C₂¹¹⁺ at a bond length of 0.4, lowest πu state: a lower bound from the local energy, built term by term

An electron moves around two fixed nuclei on the z axis: A, of charge 6, at z = −0.2, and B, of charge 6, at z = 0.2. Its distances are a from A and b from B. E is the lowest level with angular momentum 1 about the z axis. In atomic units, without the constant Coulomb energy between A and B,
  H = −∇²/2 + V, with V = −6/a − 6/b.
A large variational calculation gives E ≈ −14.7992 (computed), and the continuum for this symmetry starts at 0. The task is to prove a lower bound without a basis set.

The configurations are |a − b| ≤ 0.4 ≤ a + b. Let c = (a² + b² − 0.16)/(2ab), the cosine of the angle between the directions to A and B. The lowest state is unique and has no nodes beyond those that its symmetry forces, so it is χ times a function of a and b that is symmetric in a and b, where χ = x + iy. As ∇²χ = 0, ∇²(χf) = χΔf, where Δf = ∇²f + 2∇χ·∇f/χ. Then
  |∇a|² = 1, |∇b|² = 1, ∇a·∇b = c, Δa = 4/a, Δb = 4/b.

The local energy of φ = χ exp(−S) is
  W = Hφ/φ = V + ΔS/2 − |∇S|²/2.
For any state ψ of this form, integration by parts gives ⟨ψ|H − W|ψ⟩ = ∫|∇ψ − ψ∇φ/φ|²/2 ≥ 0, so E ≥ inf W (Barta's inequality). Here S must be finite inside the region. It may have cusps, but no kink across a surface, which would add a delta function to W. W is concave in the coefficients of S, so optimizing them is a convex problem with one constraint for each configuration, and only a few constraints are active. Adding a multiple of f to S changes W at the rate Δf/2 − ∇S·∇f. It can raise the best bound by at most its coefficient times the sum of these rates, weighted by the active constraints' Lagrange multipliers. Limits are for ε → 0⁺. Where W diverges, the constraint is that its leading coefficient is not negative, and the rates are those of that coefficient. The rates use the printed coefficients. Multipliers and optimized values are only computed. The multipliers add up to 1, apart from those where W diverges, and negligible ones are left out. “Proved” means that W ≥ the bound, with its denominators cleared, was verified rigorously for all configurations by Bernstein subdivision. Proved bounds are rounded down, and the gaps and their percentages come from the bounds and E as printed.

Start with S = α(a + b), for which
  W = 2(α − 3)/a + 2(α − 3)/b − α² − α²c.
With α = 3, E ≥ −18 is proved, which leaves a gap of 3.2 to the computed E.
At the optimum, the active constraints are:
  (1) a = 1.4, b = 1 (on the axis, on the side of B): W = −2α² + 24α/7 − 72/7, multiplier 1
  (2) a = 0.4 + ε, b = ε (at B): εW → 2α − 6, multiplier 4.3
Constraint (1) lies on a = 0.4 + b, where
  W = 2(α − 3)/b − 2α² + 10(α − 3)/(2 + 5b).

Each new term comes from a scan of simple ones, with constants sized from the variational wave function. Every candidate in turn is added, with all the coefficients roughly optimized, and one is picked by how much of the gap it closes, with a penalty for a long Δf. The other candidates shown are sampled afterwards, favouring those that gain, but leaving out any that beat it or nearly tie. Pairs of the candidates shown are tried too, though some may be skipped. A pair is kept only if it looks clearly better than those tried that include the term picked and have no tiny coefficient. The search also tries dropping a term that it added earlier, or changing any constant in it. These tries are reported only when they are adopted.

Round 1. About 30 candidates are tried for a term βf, including these:
  f = ln(a + b), Δf = 4/(a(a + b)) + 4/(b(a + b)) − 2(1 + c)/(a + b)².
  f = (a − b)², Δf = 20 − 8a/b − 8b/a − 4c.
  f = ab/(a + b), Δf = −4(2ab − 25a⁴ − 25a³b − 25ab³ − 25b⁴)/(25ab(a + b)³).
  f = ab/(0.3 + a + b), Δf = 4a/(b(0.3 + a + b)) + 4b/(a(0.3 + a + b)) + 2c/(0.3 + a + b) − 2a(3 + c)/(0.3 + a + b)² − 2b(3 + c)/(0.3 + a + b)² + 4ab(1 + c)/(0.3 + a + b)³.
  f = a²/(0.1 + a²) + b²/(0.1 + b²), Δf = 10/(0.1 + a²) − 18a²/(0.1 + a²)² + 8a⁴/(0.1 + a²)³ + 10/(0.1 + b²) − 18b²/(0.1 + b²)² + 8b⁴/(0.1 + b²)³.
  f = a² + b², Δf = 20. It makes ε²W → −8β² at a = 1/ε + 0.4, b = 1/ε, so β = 0.
With all the coefficients optimized again:
  f | rates at (1), (2) | weighted sum | best β | bound
  ln(a + b) | −3.9, 5 | 18 | no gain (meaning under about 1% of what is left to gain)
  (a − b)² | −0.46, −1.6 | −7.3 | −0.78 | −15.0
  ab/(a + b) | −2.2, 2 | 6.4 | 2.9 | −15.8
  ab/(0.3 + a + b) | −2.1, 1.1 | 2.6 | 3.4 | −15.6
  a²/(0.1 + a²) + b²/(0.1 + b²) | −1.2, 0 | −1.2 | no gain
Keep (a − b)², so that S = α(a + b) + β(a − b)².
With β = −0.77 and α = 2.57, E ≥ −15.05 is proved, which leaves a gap of 0.25.
At the optimum, the active constraint is:
  (1) a = 0.566, b = 0.38 (on the side of B): multiplier 1

Round 2. About 30 candidates are tried for a term γf, including these:
  f = (a − b)⁶, Δf = 24(a − b)⁵/a − 24(a − b)⁵/b + 60(1 − c)(a − b)⁴.
  f = (a − b)²/(0.1 + (a − b)²), Δf = 4(4 − 245a² + 490ab − 245b² − 250a⁴ + 1000a³b − 1500a²b² + 1000ab³ − 250b⁴)/(5ab(1 + 10a² − 20ab + 10b²)³).
  f = ln(a + b).
  f = ln(0.3 + a + b), Δf = 4/(a(0.3 + a + b)) + 4/(b(0.3 + a + b)) − 2(1 + c)/(0.3 + a + b)².
  f = a/(0.5 + a) + b/(0.5 + b), Δf = 4/(a(0.5 + a)) − 6/(0.5 + a)² + 2a/(0.5 + a)³ + 4/(b(0.5 + b)) − 6/(0.5 + b)² + 2b/(0.5 + b)³.
  f = a² + b². It makes ε²W → −8γ² at a = 1/ε + 0.4, b = 1/ε, so γ = 0.
One more from the sample is left out, because its weighted sum of rates is unreliable.
With all the coefficients optimized again:
  f | rate at (1) | best γ | bound
  (a − b)⁶ | 0.0084 | 0.34 | −15.042
  (a − b)²/(0.1 + (a − b)²) | −3.3 | −0.0016 | −15.040
  ln(a + b) | −1.9 | −0.10 | −14.858
  ln(0.3 + a + b) | −1.1 | −0.21 | −14.812
  a/(0.5 + a) + b/(0.5 + b) | −0.98 | −0.14 | −14.909
Keep ln(0.3 + a + b), so that S = α(a + b) + β(a − b)² + γ ln(0.3 + a + b).
With γ = −0.212, β = −0.76 and α = 2.7214, E ≥ −14.8125 is proved, which leaves a gap of 0.013.
At the optimum, the active constraints are:
  (1) a = 0.523, b = 0.337 (on the side of B): multiplier 0.88
  (2) a = 1/ε + 0.4, b = 1/ε (far away, on the axis, on the side of B): W → −2α², multiplier 0.12

Round 3. About 20 candidates are tried for a term δf, including these:
  f = a² + b². It makes ε²W → −8δ² at a = 1/ε + 0.4, b = 1/ε, so δ = 0.
  f = ab/(a + b).
  f = (a − b)⁴, Δf = 16(a − b)³/a − 16(a − b)³/b + 24(1 − c)(a − b)².
  f = ln(1 + a² + b²), Δf = 12(43 + 25a² + 25b²)/(25(1 + a² + b²)²).
  f = ab/(1 + ab), Δf = −(4 − 125a² − 4ab − 125b² − 25a³b − 25ab³)/(25ab(1 + ab)³).
With all the coefficients optimized again:
  f | rates at (1), (2) | weighted sum | best δ | bound
  ab/(a + b) | 0.32, −2.7 | −0.042 | −0.039 | −14.8114
  (a − b)⁴ | 0.099, 0 | 0.087 | 0.081 | −14.8053
  ln(1 + a² + b²) | 1.4, 0 | 1.2 | 0.0074 | −14.8074
  ab/(1 + ab) | 0.65, 0 | 0.57 | 0.0094 | −14.8073
Keep (a − b)⁴, so that S = α(a + b) + β(a − b)² + γ ln(0.3 + a + b) + δ(a − b)⁴.
With δ = 0.08, γ = −0.2125, β = −0.761 and α = 2.7208, E ≥ −14.8056 is proved, which leaves a gap of 0.0064.
At the optimum, the active constraints are:
  (1) a = 0.508, b = 0.352 (on the side of B): multiplier 0.83
  (2) a = 1/ε + 0.4, b = 1/ε (far away, on the axis, on the side of B): W → −2α², multiplier 0.12
  (3) a = 0.63, b = 0.23 (on the axis, on the side of B): multiplier 0.05

Round 4. About 20 candidates are tried for a term ηf, including these:
  f = (a − b)²/(0.1 + (a − b)²).
  f = ln(a² + b²), Δf = 20/(a² + b²) − 4a²/(a² + b²)² − 4b²/(a² + b²)² − 8abc/(a² + b²)².
  f = ab/(1 + ab).
  f = ln(0.3 + ab), Δf = 4a/(b(0.3 + ab)) + 4b/(a(0.3 + ab)) + 2c/(0.3 + ab) − a²/(0.3 + ab)² − b²/(0.3 + ab)² − 2abc/(0.3 + ab)².
With all the coefficients optimized again:
  f | rates at (1), (2), (3) | weighted sum | best η | bound
  (a − b)²/(0.1 + (a − b)²) | −2.1, 0, −6.5 | −2.1 | −0.00010 | −14.8052
  ln(a² + b²) | −0.54, 0, −4.5 | −0.67 | −0.0022 | −14.8040
  ab/(1 + ab) | 0.60, 0, 1.7 | 0.58 | 0.0091 | −14.8006
  ln(0.3 + ab) | 1.5, 0, 4.5 | 1.5 | 0.0037 | −14.8004
Keep ln(0.3 + ab), so that S = α(a + b) + β(a − b)² + γ ln(0.3 + a + b) + δ(a − b)⁴ + η ln(0.3 + ab).
With η = 0.0037, δ = 0.077, γ = −0.2164, β = −0.7589 and α = 2.72033, E ≥ −14.80045 is proved, which leaves a gap of 0.0013.

In all, S = 2.72033(a + b) − 0.7589(a − b)² − 0.2164 ln(0.3 + a + b) + 0.077(a − b)⁴ + 0.0037 ln(0.3 + ab)
gives E ≥ −14.80045. The gap is 0.039% of the first one, and 0.0084% of the binding energy. Optimized, all the terms give −14.80041, and leaving out one that was added earlier would give:
  without (a − b)²: −15.50
  without ln(0.3 + a + b): −14.978
  without (a − b)⁴: −14.8070